Heat-bath dynamics of an Ising chain with second-neighbour coupling

Each site of an infinite chain has a spin + or −. A configuration's weight has a factor 2 for each pair of equal neighbours, 1/2 for each equal pair at distance 2 and 2 for each + spin. At rate 1 each site is redrawn given all the others. Bound the generator's gap Δ in equilibrium.

All bounds are rounded outwards (lower ones down, upper ones up). The percentage width comes from the printed bounds, as does the percentage after “at least”, which is rounded down.

Minus the generator is H = Σhᵢ, with projectors hᵢ = 1 − (conditional average over site i). In each context, with a dot for that site, the odds of +:− are
2:1 in ++·++ ++·−− +−·+− −+·−+ −−·++ −−·−−
8:1 in ++·+− −+·++ −+·−− −−·+−
1:2 in ++·−+ +−·++ +−·−− −−·−+
1:8 in +−·−+
32:1 in −+·+−

Path coupling gives Δ ≥ κ if a one-site difference between two copies always heals faster, by κ, than it spreads. It spreads to a neighbour at the difference of that neighbour's two flip rates. The worst contexts, one for each net rate:
context | healing rate | spreading rates at offsets −2,−1,1,2 | net
++++·++−− | 1 | 2/9, 1/3, 2/9, 2/9 | 0
+++−·++−+ | 1 | 1/3, 1/3, 8/99, 1/3 | −8/99
++++·++++ | 1 | 2/9, 1/3, 1/3, 2/9 | −1/9
++++·+−−+ | 1 | 2/9, 1/3, 1/3, 1/3 | −2/9
++−−·−−++ | 1 | 1/3, 1/3, 1/3, 1/3 | −1/3
So it fails.

H² is H plus anticommutators, and only nearby ones can be negative. They obey {hᵢ,hⱼ} ≥ −c(hᵢ + hⱼ), with c the largest canonical correlation below 1 between the two sites, given the rest. The leading cases at each distance, one for each nonzero value:
context | joint weights | c²
++··++ | [[2,1], [1,2]] | 3²/(3·3·3·3) = 1/9
++··+− | [[8,1], [4,2]] | 12²/(9·6·12·3) = 2/27
++··−+ | [[8,16], [1,8]] | 48²/(24·9·9·24) = 4/81
+−··+− | [[32,1], [64,8]] | 192²/(33·72·96·9) = 16/891
−+··−− | [[32,16], [1,2]] | 48²/(48·3·33·18) = 8/297
++·+·++ | [[16,8], [8,1]] | 48²/(24·9·24·9) = 4/81
++·+·+− | [[64,8], [32,1]] | 192²/(72·33·96·9) = 16/891
++·+·−+ | [[4,8], [2,1]] | 12²/(12·3·6·9) = 2/27
++·−·++ | [[1,2], [2,1]] | 3²/(3·3·3·3) = 1/9
+−·+·+− | [[16,2], [32,1]] | 48²/(18·33·48·3) = 8/297
−+·+·+− | [[256,32], [32,1]] | 768²/(288·33·288·33) = 64/9801
So c ≤ 1/3 and 1/3 at distances 1 and 2: H² ≥ (1 − 2Σc)H has coefficient −1/3 and fails.

The transfer matrix on ++, +−, −+, −− is [[4,2,0,0], [0,0,2,4], [8,1,0,0], [0,0,4,2]]/2. From 2x⁴ − 6x³ + 3x² − 9x − 18 = 0 its top eigenvalue is 3.233, with left vector (1, 0.3570, 0.3082, 0.3197) and right (1, 1.233, 1.428, 1.279). Unrounded, these give P(+++) = 0.270, P(++−) = 0.167, P(+−+) = 0.069, P(+−−) = 0.123, P(−++) = 0.167, P(−+−) = 0.026, P(−−+) = 0.123, P(−−−) = 0.055.

Upper bounds. A test function Σₓe^(ikx)uₓ gives Δ ≤ f/S, its Dirichlet form over its variance, per site. Below, [w] is 1 where the string w occurs and 0 elsewhere. For u = spin at k = π/3, f sums probability × rate × |change|² over one direction of each move that contributes: ++(−→+)++ 0.05171 × 2/3 × 4; ++(−→+)+− 0.007969 × 8/9 × 4; ++(−→+)−+ 0.07384 × 1/3 × 4; ++(−→+)−− 0.03307 × 2/3 × 4; −+(−→+)++ 0.007969 × 8/9 × 4; −+(−→+)+− 0.001228 × 32/33 × 4; −+(−→+)−+ 0.01138 × 2/3 × 4; −+(−→+)−− 0.005096 × 8/9 × 4; +−(−→+)++ 0.07384 × 1/3 × 4; +−(−→+)+− 0.01138 × 2/3 × 4; +−(−→+)−+ 0.02636 × 1/9 × 4; +−(−→+)−− 0.01181 × 1/3 × 4; −−(−→+)++ 0.03307 × 2/3 × 4; −−(−→+)+− 0.005096 × 8/9 × 4; −−(−→+)−+ 0.01181 × 1/3 × 4; −−(−→+)−− 0.005287 × 2/3 × 4. S is the Fourier sum of the covariances at all distances, and both come from unrounded values. The best few distinct bounds from each length of string, with k the best multiple of π/2 or π/3 for each u:
u | mean | covariance at distance 0, 1, … | k | S | f | Δ ≤
spin | 0.258 | 0.933, 0.164, −0.227 | π/3 | 1.485 | 0.7268 | 0.490
[++] | 0.437 | 0.246, 0.0794, −0.0236 | π/3 | 0.430 | 0.267 | 0.621
[−−] | 0.179 | 0.147, 0.0233, −0.0148 | π/3 | 0.21839 | 0.16052 | 0.736
[+++] | 0.270 | 0.197, 0.0941, 0.0304 | π/3 | 0.303 | 0.275 | 0.908
[++−] | 0.167 | 0.139, −0.0278, −0.0278 | π/2 | 0.2151 | 0.1816 | 0.845
[++−−] | 0.107 | 0.0955, −0.0114, −0.0114, −0.0114 | π/3 | 0.1153 | 0.1066 | 0.925
Optimizing u on 3, 4, 5, 7, 9 sites (4, 8, 16, 64, 256 parameters, 0.7 s) gives Δ ≤ 0.4300, 0.4290, 0.4284, 0.4283, 0.4283 at k = 5π/12.

Lower bounds. Let εₘ be the least nonzero level of m consecutive terms with the worst fixed boundary. Terms more than 2 apart commute, so their products are ≥ 0, and ‖h‖ ≤ 1. Squaring the block and adding its translates, as Knabe did, then gives Δ ≥ (mεₘ − 2²)/(m − 2), which no length below makes positive. A semidefinite program also finds a γ for which H² − γH splits into positive m-term pieces and positive distant products, so Δ ≥ γ.
m | largest matrix | εₘ ≥ | that boundary | unknowns in the program | γ | seconds
3 | 8 | 0.6778 | ++…+− | 96 | 0.396 | 0.09
4 | 16 | 0.5537 | ++…++ | 448 | 0.415 | 0.2
5 | 32 | 0.5341 | ++…++ | 1920 | 0.4216 | 3
6 | 64 | 0.5102 | ++…++ | – | not run | 0.06
7 | 128 | 0.4940 | ++…++ | – | not run | 0.2
8 | 256 | 0.4942 | ++…++ | – | not run | 0.7

So 0.4216 ≤ Δ ≤ 0.4283, a width of 1.6% of the upper bound. The level ε₈ exceeds Δ by at least 15%.